Density-matrix bounds for H₂POH as the orbital space grows

The model geometry is Cs, with these bond lengths in Å: P–O 1.67; O–H1 0.96; P–H2, P–H3 1.43. Angles: H2–P–O 99°, H1–O–P 110°. Dihedral: H2–P–O–H1 −133°. H(M) is the Coulomb Hamiltonian of 10 electrons in the 5 highest filled orbitals of restricted Hartree–Fock/def2-SVP and the first M − 5 of their MP2 natural virtual orbitals, with 8 inner orbitals (7 a′, 1 a″) kept full. This finite model is defined by its integrals in double precision, and its lower bounds say nothing about the continuum.

Orbitals (Cs labels; main atomic weights; outer means beyond the valence shells):
1 (a′): σ(O–H1); O 2p 55%, H1 1s 13%, P 3p 9%
2 (a′): σ(P–O); O 2p 64%, P 3p 21%
3 (a″): π(P–O); O 2p 51%, P 3p 29%
4 (a″): mixed; O 2p 46%, H2/H3 1s 36%
5 (a′): mixed; P 3p 63%, P 3s 16%
6 (a′): σ*(P–O); P 3p 51%, O 2p 15%, non-valence 26%
7 (a″): σ*(P–H); P 3p 43%, H2/H3 1s 28%, non-valence 27%
8 (a′): partly outer O p
9 (a″): outer
10 (a′): σ*(P–H); H2/H3 1s 36%, P 3p 22%, non-valence 29%
11 (a′): outer

E(M) is its lowest singlet eigenvalue, in millihartree (mEh) from the Hartree–Fock determinant Φ, at −417.1715 hartree. How tight are the lower bounds at M = 6, 7, 8, 9, 10 and 11, and does a bound for one space hold in the next?

Energy bounds are rounded outwards (lower ones down, upper ones up), and the tabulated MP2, CCSD and CCSD(T) energies towards E. The gaps and percentages that follow come from the printed numbers, and are rounded up where marked ≤.

⟨H⟩ is linear in the one- and two-electron density matrices (the moments), so its minimum under conditions that every state obeys is a lower bound, here certified in interval arithmetic. The minimizing moments are called the optimum. With annihilators a, occupations n = a†a and their total N, ⟨B†B⟩ ≥ 0 for any linear combination B of monomials aa (D), a†a† (Q) or a†a (G). For aaa (T1) or a†aa (T2), the three-electron terms cancel in ⟨B†B + BB†⟩ ≥ 0. The moments are spin-invariant, and obey the sum rules ⟨X(N − 10)⟩ = ⟨XS_z⟩ = 0 for X = 1 or a†a.

The MP2 occupations of orbitals 6 to 11 are 0.022, 0.021, 0.015, 0.012, 0.0087, 0.0075. Full CI gives the trial states Ψ, which are numerically exact.
M | determinants | totally symmetric singlet functions | distinct moments | E ≤
6 | C(6,5)² = 36 | 13 | 204 | −11.4057
7 | C(7,5)² = 441 | 104 | 353 | −29.8656
8 | C(8,5)² = 3,136 | 606 | 583 | −57.6340
9 | C(9,5)² = 15,876 | 2,676 | 906 | −79.562
10 | C(10,5)² = 63,504 | 9,772 | 1,358 | −94.56
11 | C(11,5)² = 213,444 | 30,632 | 1,969 | −104.96

Lower bounds, each with its gap over the correlation energy −E(M) and its seconds (– was not run):
M | DQ | DQG | DQG+T1 | DQG+T1+T2
6 | −11.4058 (≤ 0.00088%, 0.03) | −11.4058 (≤ 0.00088%, 0.06) | −11.4058 (≤ 0.00088%, 0.1) | −11.4058 (≤ 0.00088%, 0.5)
7 | −86.3 (189%, 0.06) | −31.012 (3.8%, 0.1) | −30.657 (2.6%, 0.3) | −29.8778 (0.041%, 1.8)
8 | −342 (493%, 0.2) | −61.83 (7.3%, 0.3) | −59.86 (3.9%, 0.7) | −57.7779 (0.25%, 6.8)
9 | −522 (556%, 0.4) | −88.38 (11%, 0.7) | −83.08 (4.4%, 1.4) | −79.793 (0.29%, 17)
10 | −996 (953%, 1.3) | −110.04 (16%, 2.0) | −99.63 (5.4%, 5.1) | –
11 | −1140 (986%, 2.8) | −124.77 (19%, 4.4) | −112.78 (7.5%, 9.9) | –
At M = 6 there are only two holes, for which Q is exact.

At M = 7 (moments are uncertified), the DQG optimum violates T1, for example on orbitals 2 [σ(P–O)], 3 [π(P–O)], 4, 5 [mixed], 6 [σ*(P–O)] and 7 [σ*(P–H)]. Take B₁ = a₅↑a₃↑a₂↓, B₂ = a₅↑a₃↓a₂↑, B₃ = a₅↑a₄↓a₂↑ and B₄ = a₇↓a₆↑a₅↑ (braces are anticommutators).
rounded mean of | Ψ | DQG
{B₁†, B₁} = n₂↓n₃↑n₅↑ + (1−n₂↓)(1−n₃↑)(1−n₅↑) = 1 − n₂↓ − n₃↑ − n₅↑ + n₂↓n₃↑ + n₂↓n₅↑ + n₃↑n₅↑ | 0.988205 | 0.987940
{B₂†, B₂} = n₂↑n₃↓n₅↑ + (1−n₂↑)(1−n₃↓)(1−n₅↑) | 0.987495 | 0.987462
{B₃†, B₃} = n₂↑n₄↓n₅↑ + (1−n₂↑)(1−n₄↓)(1−n₅↑) | 0.986897 | 0.986720
{B₄†, B₄} = n₅↑n₆↑n₇↓ + (1−n₅↑)(1−n₆↑)(1−n₇↓) | 0.001653 | 0.001514
{B₁†, B₂} = [n₅↑ + (1−n₅↑)]a†₂↓a†₃↑a₃↓a₂↑ = a†₂↓a†₃↑a₃↓a₂↑ | −0.000444 | −0.000615
{B₁†, B₃} = [n₅↑ + (1−n₅↑)]a†₂↓a†₃↑a₄↓a₂↑ = a†₂↓a†₃↑a₄↓a₂↑ | −0.000182 | −0.000173
{B₁†, B₄} = [n₅↑ + (1−n₅↑)]a†₂↓a†₃↑a₇↓a₆↑ = a†₂↓a†₃↑a₇↓a₆↑ | −0.007228 | −0.009467
{B₂†, B₃} = [n₂↑n₅↑ − (1−n₂↑)(1−n₅↑)]a†₃↓a₄↓ = −(1 − n₂↑ − n₅↑)a†₃↓a₄↓ | −0.001587 | −0.001502
{B₂†, B₄} = [n₅↑ + (1−n₅↑)]a†₂↑a†₃↓a₇↓a₆↑ = a†₂↑a†₃↓a₇↓a₆↑ | 0.030254 | 0.031155
{B₃†, B₄} = [n₅↑ + (1−n₅↑)]a†₂↑a†₄↓a₇↓a₆↑ = a†₂↑a†₄↓a₇↓a₆↑ | 0.022802 | 0.021022
For B = B₁ − 3B₂ − 2B₃ + 92B₄, the last column gives ⟨B†B + BB†⟩ = 0.987940 + 9×0.987462 + 4×0.986720 + 8464×0.001514 + 6×0.000615 + 4×0.000173 − 184×0.009467 − 12×0.001502 − 552×0.031155 − 368×0.021022 = −0.052752, against 1.377292 in Ψ. Alone, this 4×4 block gains next to nothing.

At M = 7, the DQG optimum violates T2, for example on orbitals 2 [σ(P–O)], 5 [mixed] and 6 [σ*(P–O)]. Take B₁ = a†₆↓a₅↑a₂↑ and B₂ = a†₅↓a₆↑a₅↑.
rounded mean of | Ψ | DQG
{B₁†, B₁} = n₂↑n₅↑(1−n₆↓) + (1−n₂↑)(1−n₅↑)n₆↓ = n₆↓ + n₂↑n₅↑ − n₂↑n₆↓ − n₅↑n₆↓ | 0.98573 | 0.98624
{B₂†, B₂} = n₅↑(1−n₅↓)n₆↑ + (1−n₅↑)n₅↓(1−n₆↑) | 0.00083 | 0.00052
{B₁†, B₂} = [n₅↑ + (1−n₅↑)]a†₂↑a†₅↓a₆↓a₆↑ = a†₂↑a†₅↓a₆↓a₆↑ | 0.02345 | 0.02457
In the last column the cross term's size exceeds the Cauchy–Schwarz limit √(0.98624×0.00052) = 0.02265. For B = B₁ − 33B₂, ⟨B†B + BB†⟩ = 0.98624 + 1089×0.00052 − 66×0.02457 = −0.06910, against 0.34190 in Ψ. Alone, this 2×2 block gives E ≥ −31.007, closing 0.4% of the gap.

At M = 8, the DQG optimum violates T1, for example on orbitals 2 [σ(P–O)], 3 [π(P–O)], 5 [mixed], 6 [σ*(P–O)] and 7 [σ*(P–H)]. Take B₁ = a₅↑a₃↓a₂↑ and B₂ = a₇↓a₆↑a₅↑.
rounded mean of | Ψ | DQG
{B₁†, B₁} = n₂↑n₃↓n₅↑ + (1−n₂↑)(1−n₃↓)(1−n₅↑) = 1 − n₂↑ − n₃↓ − n₅↑ + n₂↑n₃↓ + n₂↑n₅↑ + n₃↓n₅↑ | 0.9854 | 0.9857
{B₂†, B₂} = n₅↑n₆↑n₇↓ + (1−n₅↑)(1−n₆↑)(1−n₇↓) | 0.0017 | 0.0007
{B₁†, B₂} = [n₅↑ + (1−n₅↑)]a†₂↑a†₃↓a₇↓a₆↑ = a†₂↑a†₃↓a₇↓a₆↑ | 0.0281 | 0.0330
In the last column the cross term's size exceeds the Cauchy–Schwarz limit √(0.9857×0.0007) = 0.0263. For B = B₁ − 22B₂, ⟨B†B + BB†⟩ = 0.9857 + 484×0.0007 − 44×0.0330 = −0.1275, against 0.5718 in Ψ. Alone, this 2×2 block gives E ≥ −61.81, closing 0.5% of the gap.

At M = 8, the DQG optimum violates T2, for example on orbitals 1 [σ(O–H1)], 7 [σ*(P–H)] and 8 [partly outer O p]. For B = a†₇↓a₈↑a₁↑, {B†, B} = n₁↑(1−n₇↓)n₈↑ + (1−n₁↑)n₇↓(1−n₈↑) = n₇↓ − n₁↑n₇↓ + n₁↑n₈↑ − n₇↓n₈↑ has the mean 0.0009 in Ψ, but −0.0003 in that optimum. Alone, this inequality gains next to nothing.

The best bounds enclose the fall in E at each step. The last two columns name the first trial state that lies below the smaller space's lower bound.
step | at least | at most | undercuts DQG | undercuts DQ
6 → 7 | −11.4058 − (−29.8656) = 18.4598 | −11.4057 − (−29.8778) = 18.4721 | M = 7 | M = 7
7 → 8 | −29.8778 − (−57.6340) = 27.7562 | −29.8656 − (−57.7779) = 27.9123 | M = 8 | M = 10
8 → 9 | −57.7779 − (−79.562) = 21.7841 | −57.6340 − (−79.793) = 22.159 | M = 9 | none here
9 → 10 | −79.793 − (−94.56) = 14.767 | −79.562 − (−99.63) = 20.068 | M = 10 | none here
10 → 11 | −99.63 − (−104.96) = 5.33 | −94.56 − (−112.78) = 18.22 | none here | none here
So a bound does not carry over: the best one for M = 6, 7, 8, 9 or 10 is provably false in the next space.

Floating-point approximations, and the side of E(M) on which the bounds put them:
M | MP2 | CCSD | CCSD(T)
6 | −8.2 above | −11.4057 undecided | −11.4057 undecided
7 | −24.7 above | −29.26 above | −29.779 above
8 | −52.2 above | −56.85 above | −57.514 above
9 | −71.7 above | −78.95 above | −79.33 above
10 | −82.5 above | −93.80 above | −94.27 above
11 | −91.9 above | −103.98 above | −104.63 above
With all 34 virtual orbitals, MP2 gives −193.9.